Effective mass along ∇y from the ground state's density, in a centred rectangular lattice with plane group c2mm

In the infinite continuum, H = −∇² + (∇²√ρ)/√ρ has ground state √ρ, where

ρ = 1 + 0.8 C₁
C₁ = cos x cos y

The coordinates are the phases of the reciprocal basis vectors, in which ∇² = ∂x² + 1.5∂y². For small k along ∇y the lowest band is φ|k|². Bound φ = m/m*, which is also a mean-field condensate's superfluid fraction at this density.

Bounds are rounded outwards (lower ones down, upper ones up). Percentages come from the printed numbers.

For periodic u, the state √ρ exp(iκ(y + u)) has energy κ²J, where J = ⟨ρ|∇(y + u)|²⟩ is a mean over the cell. The best u is exact to order κ², so φ = min J/1.5. Term by term, 0.2 ≤ ρ ≤ 1.8, so φ ≥ 0.2. By Cauchy–Schwarz, any conserved current also gives a lower bound. A uniform one gives φ ≥ 1/⟨1/ρ⟩ ≥ 0.78, and straight streamlines (Leggett) the mean of each line's harmonic mean, φ ≥ 0.81. At fixed y, ρ averages to 1, so no u(y) improves on φ ≤ 1.

Any u has a residual r = ∇·ρ∇(y + u), and correcting it would lower J by exactly ⟨r (−∇·ρ∇)⁻¹ r⟩. Replacing ρ there by its extremes puts the minimum between J − R/0.2 and J − R/1.8, where R = ⟨r (−∇²)⁻¹ r⟩. These three waves are needed, with −∇²f = tf:

wave | t | mean square
f₁ = cos x sin y | 2.5 | 1/4
f₂ = sin 2y | 6 | 1/2
f₃ = cos 2x sin 2y | 10 | 1/4

∇y·∇C₁ = −1.5 f₁. So u = 0 has r = −1.2 f₁ and R = 1.2²×(1/4)/2.5 ≈ 0.1440, giving 0.52 ≤ φ ≤ 0.95, which gains nothing from below. Next vary u in f₁.

−∇·(C₁∇f₁) = (3/4) f₂ + (5/4) f₃

With coefficient c₁, J = 1.5 + 0.6 c₁ + 0.625 c₁². Near its minimum, u = −0.48 f₁ has J ≈ 1.3560 and
r = 0.288 f₂ + 0.48 f₃.
Then R ≈ 0.01267 (55% from f₂ and the rest from f₃), so 0.861 ≤ φ ≤ 0.900. The best u has the symmetry of ∇y·∇ρ, and all such waves up to a cutoff give:

symmetrized waves in u | J/1.5 ≤ | φ ≥ | φ ≤ | width/(1 − φ) | time
1 with t ≤ 2.5 | 0.905 | 0.861 | 0.900 | 36% | 0.6 ms
3 with t ≤ 10 | 0.8948 | 0.8877 | 0.8940 | 5.9% | 0.5 ms
7 with t ≤ 22.5 | 0.8931 | 0.8918 | 0.8930 | 1.1% | 0.6 ms
16 with t ≤ 50.5 | 0.892686 | 0.892624 | 0.892679 | 0.051% | 0.5 ms
36 with t ≤ 118 | 0.89266537 | 0.89266457 | 0.89266529 | 0.00067% | 0.8 ms

So 1.12024071 ≤ m*/m ≤ 1.12024162. Second order in ρ − 1 gives 1 − 0.1440/1.5, which is provably too high, by about 11% of 1 − φ. Along ∇x, φ lies in [0.929, 0.930], so that direction is lighter.

Changing the modulation gives:

ρ | second order | certified φ
1 + 0.4 C₁ | 0.976 | [0.975, 0.976]